Bottom of the lowest band, from local energies, in a square lattice with plane group p4

A particle in the infinite continuum has H = −∇² + V, where

V = C₁ − 0.8 C₂
C₁ = cos x + cos y
C₂ = cos(2x + y) + cos(x − 2y)

Lengths are in units of a/2π and energies of (2πħ/a)²/2m, for a square of side a. Reciprocal vectors G = (h, j) have integer entries, and |G|² = h² + j². Bound the least energy E₀, which is measured from V's mean.

Bounds are rounded outwards (lower ones down, upper ones up). Percentages come from the printed numbers.

Term by term V ≥ −(1×2 + 0.8×2) = −3.6, and subdividing the cell proves V ≥ v = −2.26. To improve on E₀ ≥ −2.26, write H = (∇ + ∇S)†·(∇ + ∇S) + ε, with S real and periodic. Here ε = V + ∇²S − |∇S|² is the local energy of exp(−S). The first term is nonnegative and annihilates exp(−S), so min ε ≤ E₀ ≤ max ε (Barta).

Build S from C₁ and C₂. Each symmetrized wave C below has −∇²C = tC, so its coefficient in ∇Cᵢ·∇Cⱼ is that in CᵢCⱼ times (tᵢ + tⱼ − t)/2.

wave | t | size at most
C₁ | 1 | 2
C₂ | 5 | 2
C₃ = cos x cos y | 2 | 1
C₄ = cos 2x + cos 2y | 4 | 2
C₅ = cos 2x cos 2y | 8 | 1
C₆ = cos(3x + y) + cos(x − 3y) | 10 | 2
C₇ = cos(3x − y) + cos(x + 3y) | 10 | 2
C₈ = cos(4x + 2y) + cos(2x − 4y) | 20 | 2

C₁² = 1 + 2 C₃ + (1/2) C₄, so |∇C₁|² = 1 − (1/2) C₄
C₁C₂ = C₃ + (1/2) C₄ + C₅ + (1/2) C₆, so ∇C₁·∇C₂ = 2 C₃ + (1/2) C₄ − C₅ − C₆
C₂² = 1 + C₇ + (1/2) C₈, so |∇C₂|² = 5 − (5/2) C₈

For S = s₁C₁ + s₂C₂, ε has mean −s₁² − 5 s₂², and its terms include C₁ times 1 − s₁ and C₂ times −0.8 − 5 s₂.

The coefficients 1 and −0.16 would make ∇²S cancel V. Tuned for a term-by-term estimate, S = 0.02 C₁ − 0.16 C₂ gives
ε = −0.1284 + 0.98 C₁ + 0.0128 C₃ + 0.0034 C₄ − 0.0064 C₅ − 0.0064 C₆ + 0.064 C₈.
The waves add up to at most 2.1268 in size, so E₀ ≥ −2.256.

Tuned for the true minimum, S = 0.4 C₁ − 0.13 C₂ gives
ε = −0.2445 + 0.6 C₁ − 0.15 C₂ + 0.208 C₃ + 0.132 C₄ − 0.104 C₅ − 0.104 C₆ + 0.04225 C₈.
At (π, π), ε ≈ −0.900, and subdivision proves −0.937 ≤ ε ≤ 0.92 everywhere.

Since min ε is concave in S, it can be maximized numerically, and then proved by subdivision. The listed waves join S in order of their terms' sizes in the last ε above. The shortfall is measured from the upper end of −0.73938 ≤ E₀ ≤ −0.73937, which Ritz's method and a Schur complement give in 448 fully symmetric functions (the ground state is positive, so it has that symmetry).

waves in S | rounded coefficients of C₁, C₂ | E₀ ≥ | relative shortfall | time
C₁ and C₂ | 0.40, −0.13 | −0.932 | 26% | 30 ms
+ C₃, C₄ | 0.49, −0.12 | −0.891 | 21% | 32 ms
+ C₅, C₆, C₇, C₈ | 0.58, −0.14 | −0.800 | 8.2% | 81 ms
+ 8 more from the previous row's ε | 0.69, −0.14 | −0.760 | 2.8% | 0.2 s
+ 16 more from the previous row's ε | 0.76, −0.13 | −0.7431 | 0.50% | 0.9 s

Add one wave to C₁ and C₂ and optimize again. C₃ with a rounded coefficient of −0.019 gives E₀ ≥ −0.925 (removing 3.6% of the shortfall), C₄ with 0.0059 gives −0.909 (12%), C₅ with −0.0022 gives −0.922 (5.2%) and C₈ with 0.00068 gives −0.923 (4.7%). C₆ and C₇ each remove little or nothing.

Second-order perturbation theory gives −1²×1/1 − 0.8²×1/5 ≈ −1.128, which is provably too low, by about 53% of |E₀|.